Flux 0 or π in the Hubbard model on a chain with triangles and four sites per cell

Spin-½ electrons move on an infinite one-dimensional lattice with sites A, B, C and D in each cell. Each cell's bonds, with the far end's cell offset in brackets, are of three types:
  α: A–C, A–D, C–A(1), D–A(1)
  β: B–C, B–D
  γ: C–D
Coordination numbers are 4 for A, C and D, and 2 for B.

  H = −Σ_bonds t T_ij + Σ_sites U d_i,

with T_ij = Σ_σ (c†_iσ c_jσ + h.c.), n_i = n_i↑ + n_i↓ and d_i = n_i↑ n_i↓. Here t = 1 and U = 4. In a second model t has the opposite sign on A–D and C–A(1), in every cell. Which has the lower ground-state energy per site e, at n = 1/4, 1/2, 1, 5/4 and 3/2 electrons per site?

Bounds are rounded outwards (lower ones down, upper ones up). Gaps come from the printed numbers.

Only the product of signs around a ring matters. The mean diagonal element of the k-th power of the matrix −t_ij sums closed walks of k steps. For k = 2 to 5 it is 3.5, −4.5, 28.5 and −62.5 in the first model, and 3.5, 1.5, 20.5 and 27.5 in the second, so rings of three sites tell them apart.

Lower bounds come from Anderson's argument. In a symmetry-averaged state equivalent terms have equal means, so one cell of H − μ Σ n_i has the same mean as any cluster operator h with the same total coefficient for each type of term. That mean is at least the lowest level of h over all particle numbers. The equivalent sites are C ~ D. In the second model the symmetries may change signs of c, so within a type a hopping on a reversed bond counts with a minus sign. The coefficients are optimized on the sites A0 B0 C0 D0, and then on A0 B0 C0 D0 A1 C1 D1, there with T_ij and S_i·S_j allowed on further pairs (S_i the spin at i), in 2 s a point. Sites are named by position, so B1 is site B of cell 1. Upper bounds are from matrix-product states of bond dimension up to 56. The gap between the two is given relative to the energy that the upper bound gains over uncorrelated sites, filled at random so as to minimize just the on-site terms.

For the first model at n = 1, with sites numbered from 1 as listed, the coefficients on four sites, at μ = 1.92, round to
  h = −4(T_13 + T_14)/2 − 2(T_23 + T_24)/2 − T_34 + 4 d_1 + 4 d_2 + 8(d_3 + d_4)/2 − 1.92 n_1 − 1.92 n_2 − 3.84(n_3 + n_4)/2.
With 0, 1, 2, … electrons the lowest levels are about 0.00, −5.62, −10.38, −11.873, −11.892, −10.49, −8.13, −4.14, 0.64. The proved minimum gives e ≥ [−11.8920 + 1.92 × 4]/4 = −1.053.

For the second, the coefficients on four sites, at μ = 0, round to
  h = −2 T_13 + 2 T_14 − T_23 − T_24 − T_34 + 4 d_1 + 4 d_2 + 4 d_3 + 4 d_4.
The levels are about 0.00, −2.37, −4.37, −5.08, −5.366, −2.39, 2.30, 8.63, 16.00. The proved minimum gives e ≥ −5.3662/4 ≥ −1.342.

The table's other lower bounds, including all those on 7 sites, come from separate certificates that are not shown. Unless stated otherwise, what follows uses the better lower bound in each row.
n | model | lower bound, 4 sites | lower bound, 7 sites | upper bound | uncorrelated sites | gap
1/4 | first | −0.926 | −0.878 | −0.818 | 0 | 7.3%
1/4 | second | −0.594 | −0.547 | −0.521 | 0 | 5.0%
1/2 | first | −1.635 | −1.312 | −1.277 | 0 | 2.7%
1/2 | second | −1.094 | −0.988 | −0.922 | 0 | 7.2%
1 | first | −1.053 | −0.723 | −0.667 | 0 | 8.4%
1 | second | −1.342 | −0.948 | −0.854 | 0 | 11%
5/4 | first | −0.222 | 0.052 | 0.089 | 1.000 | 4.1%
5/4 | second | −0.598 | −0.211 | −0.131 | 1.000 | 7.1%
3/2 | first | 0.847 | 1.120 | 1.174 | 2.000 | 6.5%
3/2 | second | 0.576 | 0.931 | 0.989 | 2.000 | 5.7%

The second energy minus the first lies, at
  n = 1/4: between −0.547 + 0.818 = 0.271 and −0.521 + 0.878 = 0.357, so the first model is lower.
  n = 1/2: between −0.988 + 1.277 = 0.289 and −0.922 + 1.312 = 0.39, so the first model is lower.
  n = 1: between −0.948 + 0.667 = −0.281 and −0.854 + 0.723 = −0.131, so the second model is lower.
  n = 5/4: between −0.211 − 0.089 = −0.3 and −0.131 − 0.052 = −0.183, so the second model is lower.
  n = 3/2: between 0.931 − 1.174 = −0.243 and 0.989 − 1.120 = −0.131, so the second model is lower.
The 4-site bounds already decide n = 1/4 and 1/2. By continuity the two energies cross between n = 1/2 and 1.